The order of the levels of an algebraically screened charge

In the continuum in three dimensions, H = −½∇² + V(r) in atomic units, with V(r) = −1/(r(1 + 0.002r)³). A level's label starts with its number of radial nodes plus ℓ + 1. In what order do the lowest levels come, and how short a proof does each step have?

Bounds are rounded outwards (lower ones down, upper ones up), and each staircase's heights away from the curve that it bounds, sometimes with an extra margin. Gaps between levels come from the printed numbers.

At a fixed energy ε, w = √r times the radial function obeys w″ = Qw in the variable ln r, with Q = (ℓ + ½)² + 2r²(V − ε). By Sturm's theorem its zeros count the sector's levels below ε, and raising Q can only remove zeros. So a staircase above Q can prove that one level is below ε, and a staircase below Q that the next is above. The table lists consecutive levels from a validated integration, with the running number of states, not counting spin. It then gives the gap to the next level, between the middles of their intervals and relative to the lower one's binding energy, a separating ε, and the fewest steps found for the two staircases, with at most 60 each and round radii.

level | E between | states | gap | ε | steps
1s | −0.4941 and −0.4940 | 1 | 76% | −0.23 | 5 + 4
2s | −0.1191408 and −0.1191407 | 2 | 0.019% | – | none found
2p | −0.1191177 and −0.1191176 | 5 | 58% | −0.08 | 5 + 7
3s | −0.0498642 and −0.0498641 | 6 | 0.044% | – | none found
3p | −0.0498422 and −0.0498421 | 9 | 0.088% | – | none found
3d | −0.0497982 and −0.0497981 | 14 | 48% | −0.038 | 6 + 9
4s | −0.0257799 and −0.0257798 | 15 | 0.080% | – | none found
4p | −0.0257593 and −0.0257592 | 18 | 0.16% | – | none found
4d | −0.0257182 and −0.0257181 | 23 | – | – | –

On a step of height ±k², let a be k times its length in ln r. Then y = w′/w becomes k(y + k tanh a)/(k + y tanh a) for +k², and k(y − k tan a)/(k + y tan a) for −k². A finite first step starts w at y = k, and the last step adds a zero if it's entered with y < −k. A wall is an infinitely high step, which starts w at zero or ends the count. Each row gives the radius where a step ends, its height (proved in interval arithmetic), a, the new y and the zeros so far. The proof itself uses unrounded a and y.

For 1s < −0.23, Q = 0.25 + 0.46r² − 2r/(1 + 0.002r)³, and a staircase above Q must give at least one zero:
r | height | a | y | zeros
0.38 | 0.26 | – | 0.5099 | 0
0.94 | −0.44 | 0.6008 | 0.03624 | 0
3.3 | −1.21 | 1.381 | −4.865 | 0
6.5 | 7.18 | 1.816 | 3.218 | 1
∞ | wall | – | – | 1

For 2s > −0.23, Q = 0.25 + 0.46r² − 2r/(1 + 0.002r)³, and a staircase below Q must give at most one zero:
r | height | a | y | zeros
0.105 | 0.04 | – | 0.2000 | 0
0.39 | −0.46 | 0.8900 | −0.4672 | 0
5.1 | −1.87 | 3.516 | −1.159 | 1
∞ | 2.32 | – | k ≈ 1.523 | 1

For 2p < −0.08, Q = 2.25 + 0.16r² − 2r/(1 + 0.002r)³, and a staircase above Q must give at least one zero:
r | height | a | y | zeros
1.75 | 2.26 | – | 1.503 | 0
3.2 | −0.72 | 0.5121 | 0.5142 | 0
8.4 | −2.39 | 1.492 | −3.657 | 0
14.5 | 9.28 | 1.663 | 7.012 | 1
∞ | wall | – | – | 1

For 3s > −0.08, Q = 0.25 + 0.16r² − 2r/(1 + 0.002r)³, and a staircase below Q must give at most two zeros:
r | height | a | y | zeros
0.1 | 0.05 | – | 0.2236 | 0
0.31 | −0.36 | 0.6788 | −0.2002 | 0
0.73 | −1.12 | 0.9064 | −2.046 | 0
2.7 | −3.9 | 2.583 | −0.4926 | 1
10.5 | −5.58 | 3.208 | −0.6593 | 2
14 | −1.85 | 0.3913 | −1.526 | 2
∞ | 5.83 | – | k ≈ 2.415 | 2

For 3d < −0.038, Q = 6.25 + 0.076r² − 2r/(1 + 0.002r)³, and a staircase above Q must give at least one zero:
r | height | a | y | zeros
3.4 | 6.26 | – | 2.502 | 0
5.4 | 0.47 | 0.3172 | 1.279 | 0
7.4 | −1.99 | 0.4445 | 0.4242 | 0
15.5 | −3.74 | 1.430 | −5.187 | 0
26 | 12.97 | 1.863 | 4.712 | 1
∞ | wall | – | – | 1

For 4s > −0.038, Q = 0.25 + 0.076r² − 2r/(1 + 0.002r)³, and a staircase below Q must give at most three zeros:
r | height | a | y | zeros
0.073 | 0.1 | – | 0.3162 | 0
0.225 | −0.2 | 0.5034 | 0.05033 | 0
0.43 | −0.6 | 0.5017 | −0.3616 | 0
0.84 | −1.4 | 0.7923 | −2.262 | 0
2.55 | −4.3 | 2.303 | 0.02076 | 1
3.7 | −6 | 0.9118 | −3.108 | 1
19.5 | −11.2 | 5.562 | −0.09249 | 3
25.5 | −5.7 | 0.6405 | −1.927 | 3
∞ | 5.7 | – | k ≈ 2.387 | 3